Delsarte–Yudin bounds for 26 particles on the sphere S² with the double-Gaussian potential exp(−r²) − 0.25 exp(−0.25r²)

N = 26 classical particles lie on the unit sphere in ℝ³, and r is the chord between two. The energy E sums exp(−r²) − 0.25 exp(−0.25r²) over all 325 pairs, and E₀ is its minimum. Particles may coincide.

Bounds, including those on the energy's second difference in N, are rounded outwards (lower ones down, upper ones up). Gaps and the slack on the trial come from the printed bounds, and shares of the slack are rounded so that they add up.

Write exp(−r²) − 0.25 exp(−0.25r²) as f(t), with t = x·y = 1 − r²/2. The zonal polynomials of S² are P₁ = t, P₂ = (3t² − 1)/2, P₃ = (5t³ − 3t)/2, P₄ = (35t⁴ − 30t² + 3)/8, P₅ = (63t⁵ − 70t³ + 15t)/8, … By the addition theorem, each structure factor S_k = 1 + (1/13) Σ_pairs P_k(t) is a sum of squares. For h = Σ c_k P_k,
E = 338 c₀ − 13 h(1) + Σ_pairs (f − h) + 13 Σ_(k≥1) c_k S_k,
so E₀ ≥ 338 c₀ − 13 h(1) if h ≤ f and c₁, c₂, … ≥ 0. Numerically f = 0.0874 + 0.318 P₁ + 0.225 P₂ + 0.0885 P₃ + 0.0246 P₄ + 0.00533 P₅ + 0.000951 P₆ + 0.000144 P₇ + (1.90×10⁻⁵) P₈ + … No coefficient with 1 ≤ k ≤ 20 is below −10⁻⁵.

Linear programs find h, and interval arithmetic proves h ≤ f. The dual optimum (uncertified) gives a particle w partners at each contact point t, and its first negative S_k shows the least degree worth trying next.
degree | t (w) with w ≥ 0.01 | f(t) | lower bound | next S_k ≤ −0.002 (k ≤ 30) | seconds
1 | −0.04 (25) | −0.024 | −7.8 | S₂ = −11 | 0.09
2 | −1 (6.2), 0.278 (18.8) | −0.074, 0.062 | 9.1 | S₃ = −12 | 0.1
3 | −0.598 (12.4), 0.507 (12.6) | −0.072, 0.178 | 17.64 | S₄ = −7.8 | 0.07
4 | −1 (2.7), −0.329 (12.6), 0.609 (9.7) | −0.074, −0.059, 0.252 | 19.358 | S₅ = −7.6 | 0.09
5 | −0.79 (6.7), −0.066 (10.9), 0.679 (7.4) | −0.074, −0.028, 0.313 | 19.7373 | S₆ = −5.0 | 0.08
7 | −0.882 (3.9), −0.432 (7.4), 0.185 (8.1), 0.73 (5.6) | −0.074, −0.065, 0.03, 0.364 | 19.788183 | S₈ = −0.76 | 0.1
9 | −1 (0.52), −0.832 (4), −0.394 (7.1), 0.199 (7.8), 0.731 (5.6) | −0.074, −0.074, −0.063, 0.034, 0.365 | 19.788308 | S₁₁ = −3.8 | 0.1
12 | −1 (0.1), −0.885 (3.5), −0.498 (5.7), −0.198 (3), 0.216 (7.2), 0.732 (5.5) | −0.074, −0.074, −0.068, −0.046, 0.04, 0.366 | 19.788324 | S₁₃ = −2.4 | 0.1
30 | −0.904 (3), …, 0.105 (3.5), 0.27 (4.1), 0.436 (0.2), 0.734 (5.4) | −0.074, …, 0.007, 0.059, 0.135, 0.369 | 19.788373 | – | 0.3

The best of 300 descents has, numerically, the point group D4, 4 kinds of site (8 + 8 + 8 + 2) and the Delaunay coordinations 4 (×2), 5 (×8), 6 (×16), with t from −1 to 0.779. Its S_k start 0, 2×10⁻⁸, 0, 2.2×10⁻⁶, 6.4×10⁻⁵, 0.013, 0.0039, 2.3. Its verified energy gives 19.788373 ≤ E₀ ≤ 19.788972. Random positions average 28.402, so the correlation energy (the amount that the upper bound saves) is 8.613. Relative to the correlation energy, the gap is 320% at degree 1, 124% at 2, 25% at 3, 5.0% at 4, 0.60% at 5, 0.0092% at 7, 0.0077% at 9, 0.0075% at 12 and 0.0070% at 30.

A short certificate is exactly
h = 0.087374 + 0.31784 P₁ + 0.22518 P₂ + 0.08842 P₃ + 0.02453 P₄ + 0.00528 P₅ + 0.00091 P₆ + 0.00011 P₇,
with h ≤ f proved on 13 subintervals. It has h(1) = 0.749644 against f(1) = 0.75, so E₀ ≥ 19.78704. Its slack on the trial is 0.00193. From unrounded values, the S_k supply 8.4% of that, including S₆ (7.9%). The table shares out the rest, assigning the trial's pairs to the nearest local minimum of f − h.
t | P₁, P₂, P₃, P₄, P₅, P₆, P₇ | f | h | pairs | share of slack
−0.974 | −0.974, 0.923, −0.849, 0.755, −0.644, 0.521, −0.391 | −0.073880 | −0.073881 | 45 | 9.2%
−0.453 | −0.453, −0.192, 0.447, −0.21, −0.186, 0.33, −0.118 | −0.066206 | −0.066206 | 92 | 10.6%
0.17 | 0.17, −0.457, −0.243, 0.27, 0.277, −0.139, −0.281 | 0.025054 | 0.025052 | 104 | 20.7%
0.731 | 0.731, 0.302, −0.12, −0.38, −0.404, −0.224, 0.041 | 0.365377 | 0.365368 | 84 | 51.1%

The same h gives E₀ ≥ 0.043687N² − 0.374822N for every N.
N | lower | upper
24 | 16.16798 | 16.16937
25 | 17.93382 | 17.93651
26 | 19.78704 | 19.788972
27 | 21.72762 | 21.72986
28 | 23.75559 | 23.75774
With the best bounds for 26, this puts E₀(27) − 2E₀(26) + E₀(25) between 0.0834 and 0.0897.